Bounds on the addition energy of an eight-site piece of the square lattice in the Hubbard model

The sites, with one orbital each, lie on a square grid:

     1
 2   3   4
     5   6   7
         8

The eight nearest-neighbour bonds are 2–3–4, 5–6–7, 1–3, 3–5, 4–6 and 6–8. The Hamiltonian is H = −t Σ hᵢⱼ + Σ εᵢnᵢ + U Σ nᵢ↑nᵢ↓, where hᵢⱼ = Σσ (c†ᵢσ cⱼσ + h.c.) hops along a bond. Here t = 1 and U = 2, so energies are in units of t. The site energy εᵢ is −2 on sites 1, 2, 7 and 8, and 0 elsewhere.

E(N) is the lowest energy of this finite lattice model with N electrons and any spin. We bound Δ = E(8) + E(6) − 2E(7).

Bounds are rounded outwards (lower ones down, upper ones up). Differences and percentages come from the printed numbers.

The one-electron levels are −3.103, −2.732, −2 (twice), −1.146, 0, 0.732 and 2.249, so seven free electrons leave an open shell, with three in the two orbitals at −2.

energy | N = 6 | N = 7 | N = 8 | second difference
free electrons | −15.670 | −17.670 | −19.670 | 0.000
least interaction energy | 0 | 0 | 0 | 0
best determinant found (upper bounds) | −13.579 | −14.171 | −14.364 | 0.399
Lanczos vector (upper bounds) | −13.804 | −14.338 | −14.613 | 0.259

The Lanczos vectors have spins 0, 3/2 and 0. To prove Δ > 0, lower bounds on E(6) and E(8) must add up to more than 2×(−14.338) = −28.676. For each N we minimize ⟨H⟩ over moments for which ⟨A†B⟩ is a positive semidefinite matrix and ⟨A†(Σnᵢ − N)⟩ = 0, averaging over the 16 permutations of the sites that preserve H, and verify the dual solution in interval arithmetic. For N = 7 every multiplet has a member with total Sᶻ = ½, so that is fixed too. Rung 0 draws A and B from 1, cᵢσ, nᵢ, nᵢ↑nᵢ↓, cᵢ↑cᵢ↓ and the spins Sᵢ, and each later rung adds a family, all together with adjoints, spin-rotated images and i ↔ j.

rung | added | most moments | seconds | E(6) ≥ | E(7) ≥ | E(8) ≥ | Δ ≥ | Δ ≤
0 | – | 101 | 0.2 | −15.362 | −15.728 | −15.728 | −2.414 | 3.039
1 | nᵢ↓cᵢ↑ on the 8 sites | 141 | 0.2 | −14.210 | −14.677 | −14.796 | −0.330 | 0.937
2 | Sᶻᵢcⱼ↑ + S⁻ᵢcⱼ↓ on the 8 bonds | 255 | 0.4 | −13.989 | −14.511 | −14.694 | −0.007 | 0.605
3 | Sᶻᵢcₖ↑ + S⁻ᵢcₖ↓ on the 12 pairs i, k two bonds apart | 473 | 1 | −13.841 | −14.430 | −14.655 | 0.180 | 0.443
4 | nᵢcⱼ↑ on the 8 bonds | 666 | 1.4 | −13.832 | −14.416 | −14.644 | 0.200 | 0.415
5 | c†ⱼ↓cᵢ↑cᵢ↓ on the 8 bonds | 882 | 1.8 | −13.821 | −14.402 | −14.627 | 0.228 | 0.387
6 | c†c and cc on all 28 pairs (the D, Q and G conditions) | 1129 | 3.5 | −13.814 | −14.363 | −14.622 | 0.240 | 0.309
7 | the spin-½ parts of c†cc, one factor per site, on the 14 connected triples | 2032 | 17 | −13.808 | −14.353 | −14.617 | 0.251 | 0.289

Rung 3 is the first to prove Δ > 0. By the last, seven electrons are favoured over both 6 and 8 for every chemical potential between −14.338 + 13.808 = −0.530 and −14.617 + 14.338 = −0.279. Rung 5 shows that the determinants' 0.399 is too high. The last brackets on the three energies are 0.004, 0.015 and 0.004 wide, which makes that on Δ 0.038 wide, or 15% of the trial states' |Δ|.

Rung 7 gives these bounds when it is told less about the sector.

rung 7 with | E(6) ≥ | E(7) ≥ | E(8) ≥ | Δ ≥ | Δ ≤
no condition on Sᶻ | −13.808 | −14.360 | −14.617 | 0.251 | 0.303
only ⟨Σnᵢ⟩ = N | −13.808 | −14.360 | −14.617 | 0.251 | 0.303

These are some of the last rung's uncertified moments, with the symmetry-averaged trial states' in brackets.

moment | N = 6 | N = 7 | N = 8
⟨n₁⟩ | 1.042 (1.042) | 1.159 (1.151) | 1.440 (1.440)
⟨n₃⟩ | 0.645 (0.645) | 0.728 (0.726) | 0.763 (0.763)
⟨n₄⟩ | 0.272 (0.271) | 0.453 (0.471) | 0.358 (0.356)
Σ⟨nᵢ↑nᵢ↓⟩ | 0.639 (0.642) | 1.022 (1.002) | 2.097 (2.102)

Around other electron numbers, rung 7 gives:

N | E(N) ≥ | E(N) ≤ | Δ ≥ | trial Δ | Δ ≤
3 | −8.573 | −8.572 | – | – | –
4 | −10.935 | −10.934 | 0.867 | 0.896 | 0.898
5 | −12.428 | −12.400 | 0.057 | 0.062 | 0.118
6 | −13.808 | −13.804 | 0.827 | 0.870 | 0.878
7 | −14.353 | −14.338 | 0.251 | 0.259 | 0.289
8 | −14.617 | −14.613 | 0.204 | 0.221 | 0.229
9 | −14.669 | −14.667 | 0.063 | 0.069 | 0.073
10 | −14.654 | −14.652 | 0.657 | 0.661 | 0.665
11 | −13.978 | −13.976 | – | – | –